Anisotropic two-photon Rabi model with a Kerr term: bounds on ⟨a†a⟩

A doublet (σz = ±1, σ₊ = σ₋† = |↑⟩⟨↓|) couples to an untruncated oscillator a. In units of a's quantum,
H = a†a + 0.5σz + 0.2a†²a² + 0.6(a²σ₊ + a†²σ₋) + 0.1(a†²σ₊ + a²σ₋).
Enclose ⟨a†a⟩ in the lowest of the states that H connects to |0,↓⟩ (no quanta).

Bounds are rounded outwards (lower ones down, upper ones up), and pivots are rounded down. Widths come from the printed numbers.

a²σ₊ annihilates |0,↓⟩, and a†²σ₊ and a†²σ₋ alternately generate |0,↓⟩, |2,↑⟩, |4,↓⟩, |6,↑⟩, |8,↓⟩, …. In this chain d(n) = ⟨n|H|n⟩ and β(n) = ⟨n−1|H|n⟩², counting sites from 0.
|4j,↓⟩: d(2j) = 4j − 0.5 + 0.2(4j)(4j−1) = 3.2j² + 3.2j − 0.5, β(2j) = 0.36(4j)(4j−1).
|4j+2,↑⟩: d(2j+1) = (4j+2) + 0.5 + 0.2(4j+2)(4j+1) = 3.2j² + 6.4j + 2.9, β(2j+1) = 0.01(4j+2)(4j+1).
Thus d = −0.5, 2.9, 5.9, 12.5, 18.7, 28.5, 37.9, 50.9, … and β = 0, 0.02, 4.32, 0.3, 20.16, 0.9, 47.52, 1.82, ….

The lowest state is a trial state for H + εa†a, whose lowest level therefore obeys E(ε) ≤ E(0) + ε⟨a†a⟩. So E(0) is needed from above, and E(±ε) from below. The state ψ = (100, −5, 2) has Σψ² = 10029 and Σdψ² = −5000 + 72.5 + 23.6 = −4903.9, and the links subtract 2(500√0.02 + 10√4.32) ≥ 182.9, so ⟨H⟩ ≤ (−4903.9 − 182.9)/10029 ≤ −0.5072. Its own value of a†a, (50 + 16)/10029 ≈ 0.00658, is no bound.

For ε = 0.05, d(2j) = 3.2j² + 3.4j − 0.5 and d(2j+1) = 3.2j² + 6.6j + 3. For any weight q > 0, a link can lower the energy by at most qψ(n)² + (β/q)ψ(n−1)², by a completed square. So H ≥ diag R, with R(n) = d(n) − q(n) − β(n+1)/q(n+1) and q(0) = 0. The weights q(2j) = 1.25(4j) and q(2j+1) = 1.25(4j+2) give
R(2j) = 3.2j² + 3.4j − 0.5 − 1.25(4j) − 0.008(4j+1) = 3.2j² − 1.632j − 0.508,
R(2j+1) = 3.2j² + 6.6j + 3 − 1.25(4j+2) − 0.288(4j+3) = 3.2j² + 0.448j − 0.364.
Beyond site 3, R(n) ≥ R(4) = 9.028 ≥ x = −0.5072, so there the pivots of H − x, eliminated inwards by p(n) = d(n) − x − β(n+1)/p(n+1), are at least q(n). From q(4) = 10, rounding down:
p(3): 13.3072 − 20.16/10 → 11.2912
p(2): 6.6072 − 0.3/11.2912 → 6.5806
p(1): 3.5072 − 4.32/6.5806 → 2.8507
p(0): 0.0072 − 0.02/2.8507 → 0.0001
All are positive, so E(0.05) ≥ −0.5072.

For ε = −0.05, d(2j) = 3.2j² + 3j − 0.5 and d(2j+1) = 3.2j² + 6.2j + 2.8. The same q gives R(2j) = 3.2j² − 2.032j − 0.508 and R(2j+1) = 3.2j² + 0.048j − 0.564. Beyond site 3, R(n) ≥ R(4) = 8.228 ≥ x = −0.5078, and from q(4) = 10:
p(3): 12.7078 − 20.16/10 → 10.6918
p(2): 6.2078 − 0.3/10.6918 → 6.1797
p(1): 3.3078 − 4.32/6.1797 → 2.6087
p(0): 0.0078 − 0.02/2.6087 → 0.0001
So E(−0.05) ≥ −0.5078.

Hence ⟨a†a⟩ ≥ (−0.5072 + 0.5072)/0.05 = 0 (which is trivial) and ⟨a†a⟩ ≤ (−0.5072 + 0.5078)/0.05 = 0.012. With more digits in the energies, and ⟨a†a⟩ ≈ 0.00649 as the scale:
last site kept | ε | lower | upper | width/⟨a†a⟩
1 | ±0.1 | −0.015 | 0.027 | 6.5
1 | ±0.01 | −0.20 | 0.21 | 63
1 | ±0.001 | −1.99 | 2.00 | 615
3 | ±0.1 | 0.0058 | 0.0073 | 0.23
3 | ±0.01 | 0.00630 | 0.00668 | 0.059
3 | ±0.001 | 0.0052 | 0.0077 | 0.39
5 | ±0.1 | 0.0059 | 0.0073 | 0.22
5 | ±0.01 | 0.00642 | 0.00656 | 0.022
5 | ±0.001 | 0.006481 | 0.006495 | 0.0022

The curvature −E″(0) ≈ 0.013 adds about 0.013|ε| to the width at small ε, while errors in the energies are divided by |ε|. From the row with last site 5 and ε = ±0.001, 0.006481 ≤ ⟨a†a⟩ ≤ 0.006495.